Weighted clusters for the spin-1/2 Heisenberg model on the bilayer ruby lattice, J = (1, 0.4, 0.4)

Spins 1/2 sit on the infinite bilayer ruby lattice. Its 2D cell has twelve sites (A1 to A12), and A4(0,1) is A4 shifted by (0,1) cells. Each cell's 30 bonds form three symmetry classes:
class 1, J₁ = 1: A1–A3, A1–A9, A2–A4, A2–A5, A3–A9, A4–A5, A6–A8, A6–A12, A7–A10, A7–A11, A8–A12, A10–A11 (in a layer, making triangles)
class 2, J₂ = 0.4: A1–A2, A1–A4(0,1), A2–A9(−1,0), A3–A4(1,0), A3–A5, A5–A9(0,−1), A6–A10(1,0), A6–A11, A7–A8, A7–A12(−1,0), A8–A10(0,1), A11–A12(0,−1) (in a layer, making hexagons)
class 3, J₃ = 0.4: A1–A8, A2–A7, A3–A6, A4–A10, A5–A11, A9–A12 (rungs, making dimers)
H = Σ J Sᵢ·Sⱼ counts each bond once, with ħ = 1. Bound the ground-state energy per site, e.

Bounds are rounded outwards (lower ones down, upper ones up). Unless stated otherwise, gaps and percentages come from the printed numbers.

Let c₁, c₂, c₃ be the means of ⟨S·S⟩ over each class. Then e = c₁ + 0.4 c₂ + 0.2 c₃. Adding angular momenta shows 2c₂ + c₃ ≥ −5/4 on a three-arm star (A1, A2, A8, A4(0,1)) and 3c₁ ≥ −3/4 on a triangle (A1, A3, A9). Multiplying by 0.2 and 1/3 and summing gives e ≥ −0.5000.

Any state bounds e from above. These repeat a unit along the given cell vectors, perhaps with commuting or disjoint gates on top, so that interval arithmetic can evaluate them on the infinite lattice.
optimized unit | repeated by | e ≤
24 unentangled spins | (1,0) (1,−2) | −0.2483
24 spins with 60 commuting gates exp(−iθSᶻSᶻ), one a bond, in local axes | (1,0) (1,−2) | −0.3476
two 12-site clusters | (1,0) (1,−2) | −0.3639
two 12-site clusters joined by eight 3-site gates | (1,0) (1,−2) | −0.3733

For Anderson's cluster bound, spread one cell's total couplings, 12 for c₁, 4.8 for c₂ and 2.4 for c₃, over the matching terms in a cluster, to make an operator W. Averaged over its symmetry copies, ⟨W⟩ = 12e in the ground state, so e ≥ λ/12 for its lowest eigenvalue λ. The weights can be tuned, and other terms added with weights that cancel over equivalent places, since neither changes that average. These are six of 50 clusters tried with tuned weights, each the best trade-off of bound and simplicity in its size range, except IV, picked as a weaker contrast:
I, A1 with two of its five neighbours and four further sites: A1, A3, A9, A6, A12, A2(1,0), A4(1,0)
II, a class-3 bond with seven of its eight neighbours: A1, A8, A3, A6, A9, A12, A4(0,1), A10(0,1), A2
III, A1 with four of its five neighbours and six further sites: A1, A3, A9, A2, A4(0,1), A5, A5(0,1), A6, A12, A2(1,0), A4(1,0)
IV, a square with six of its ten neighbours and two further sites: A1, A2, A5, A3, A4, A9, A10, A12, A6, A7, A8, A11
V, a class-1 bond with its seven neighbours and four further sites: A1, A3, A9, A2, A5, A4, A12, A6, A8, A4(1,0), A4(0,1), A7, A11
VI, a square with its ten neighbours and two further sites: A1, A3, A6, A8, A9, A12, A2, A5, A7, A11, A4, A10, A4(1,0), A4(0,1), A10(1,0), A10(0,1)

The table has certified lower bounds on e, with the number of free weights in brackets. The gap is from a row's best bound to the best trial state's energy, relative to that energy's magnitude, 0.3733.
cluster | sites | bonds by class | equal weights | tuned weights | added pair terms | added four-site terms | gap | seconds
I | 7 | 5+2+2 | −0.5847 | −0.4751 (3) | −0.4747 (4) | −0.4747 (5) | 27% | <0.1
II | 9 | 6+3+4 | −0.5016 | −0.4308 (10) | −0.4289 (25) | not run | 15% | 0.3
III | 11 | 7+6+2 | −0.6113 | −0.4285 (6) | −0.4275 (18) | not run | 15% | 0.6
IV | 12 | 12+4+6 | −0.4831 | −0.4677 (2) | −0.4676 (3) | −0.4675 (12) | 25% | 1
V | 13 | 10+6+5 | −0.4585 | −0.4216 (10) | −0.4185 (26) | not run | 12% | 2
VI | 16 | 12+8+8 | −0.4457 | −0.4159 (8) | −0.4133 (18) | not run | 11% | 24
On VI, tuned weights close 41% of the gap from −0.4457 and added pair terms 3.6%. The 11 sites of III beat the 12 of IV by 0.04.

Number the sites of VI from 1 to 16. Each row's terms share its weight evenly.
for | terms | equal weight | mean in a ground state of that W | tuned weight
c₁ | 1–2, 3–4 | 2 | −0.059 | 3.7
c₁ | 1–5, 2–5, 3–6, 4–6 | 4 | −0.292 | 5.9
c₁ | 7–8, 9–10 | 2 | −0.076 | 0.9
c₁ | 7–11, 8–11, 9–12, 10–12 | 4 | −0.315 | 1.5
c₂ | 1–7, 2–8, 3–10, 4–9 | 2.4 | −0.324 | 2.7
c₂ | 1–14, 2–13, 3–15, 4–16 | 2.4 | −0.428 | 2.1
c₃ | 1–4, 2–3 | 0.6 | −0.222 | 2.3
c₃ | 5–6 | 0.3 | −0.380 | 0
c₃ | 7–9, 8–10 | 0.6 | −0.355 | 0.3
c₃ | 11–12 | 0.3 | −0.355 | 0
c₃ | 13–15, 14–16 | 0.6 | −0.466 | −0.2
Equal weights let c₁ be −0.315 on 7–11 but −0.059 on the equivalent 1–2. Tuning gives these two terms the weights 0.38 and 1.9, and both means become −0.219 in a mixture of the tuned W's lowest states. For total Sᶻ = 0, 1, 2, 3, 4, W's lowest levels are −4.9910, −4.9597, −4.9076, −4.7486, −4.5223, and no other sector goes below the least of them. With these rounded weights, interval Cholesky factorization proves W ≥ −4.9911, so e ≥ −0.4160. The table's −0.4159 comes from a separate certificate, with the weights tuned to seven decimals.

That optimum still tells apart operators that the lattice makes equivalent. Added terms equalize the sets (a), (b) and (c) in turn, each the best of up to four tried, using six of the ten further free weights.
set | added terms | mean just before its turn | weight
(a) | S·S on 1–12, 2–12, 3–11, 4–11 | −0.079 | 0.73
(a) | S·S on 1–15, 2–16, 3–14, 4–13 | −0.105 | −0.45
(a) | S·S on 5–9, 5–10, 6–7, 6–8 | −0.107 | −0.28
(b) | S·S on 1–10, 2–9, 3–7, 4–8 | −0.100 | 0.44
(b) | S·S on 5–15, 5–16, 6–13, 6–14 | −0.166 | −0.44
(c) | S·S on 1–3, 2–4 | 0.107 | −0.24
(c) | S·S on 1–6, 2–6, 3–5, 4–5 | 0.098 | −0.98
(c) | S·S on 7–10, 8–9 | 0.114 | 0.55
(c) | S·S on 7–12, 8–12, 9–11, 10–11 | 0.102 | 0.67
The eleven earlier weights are now 4.06, 6.07, 0.65, 1.22, 2.58, 2.22, 2.24, −0.18, 0.38, 0.12, −0.16. With this rounding, W ≥ −4.9670, so e ≥ −0.4140, a gain of 0.002. With unrounded weights, the three steps bring 26%, 53% and 21% of the gain. The table's −0.4133 comes from a separate certificate, with all 18 free weights tuned to seven decimals.

The best lower bound is the table's entry for VI with added pair terms, whose certificate isn't printed. So −0.4133 ≤ e ≤ −0.3733, which is 0.1250 to 0.1650 below the unentangled state's −0.2483. Diagonalizing 12 sites with periods (1,0) (0,1) gives an uncertified −0.3766.
uncertified mean | optimum of cluster VI | best trial state | difference × coefficient in e
c₁ | −0.2197 | −0.2162 | 0.0035
c₂ | −0.3312 | −0.2225 | 0.0435
c₃ | −0.3054 | −0.3407 | −0.0071
The last column adds up to 0.0399, which differs from cluster VI's gap of 0.0400 owing to rounding.

Retuning cluster V, without added terms, at other values of J₃ gives these bounds, beside its uncertified means:
J₃ | e ≥ | c₁ | c₂ | c₃
−0.2 | −0.3945 | −0.23 | −0.38 | 0.16
0 | −0.3810 | −0.23 | −0.37 | −0.01
0.2 | −0.3958 | −0.23 | −0.37 | −0.21
0.6 | −0.4573 | −0.21 | −0.31 | −0.40
0.8 | −0.5013 | −0.21 | −0.27 | −0.47
1.2 | −0.6066 | −0.19 | −0.19 | −0.57
Used as a trial state at another J₃, the original ground state has energy e + (0.5 c₃)(J₃ − 0.4), which can't be below that row's bound. Since e ≤ −0.3733, J₃ = 1.2 gives c₃ ≥ (−0.6066 + 0.3733)/0.4 ≥ −0.584 and J₃ = 0 gives c₃ ≤ (−0.3810 + 0.3733)/(−0.2) ≤ 0.039.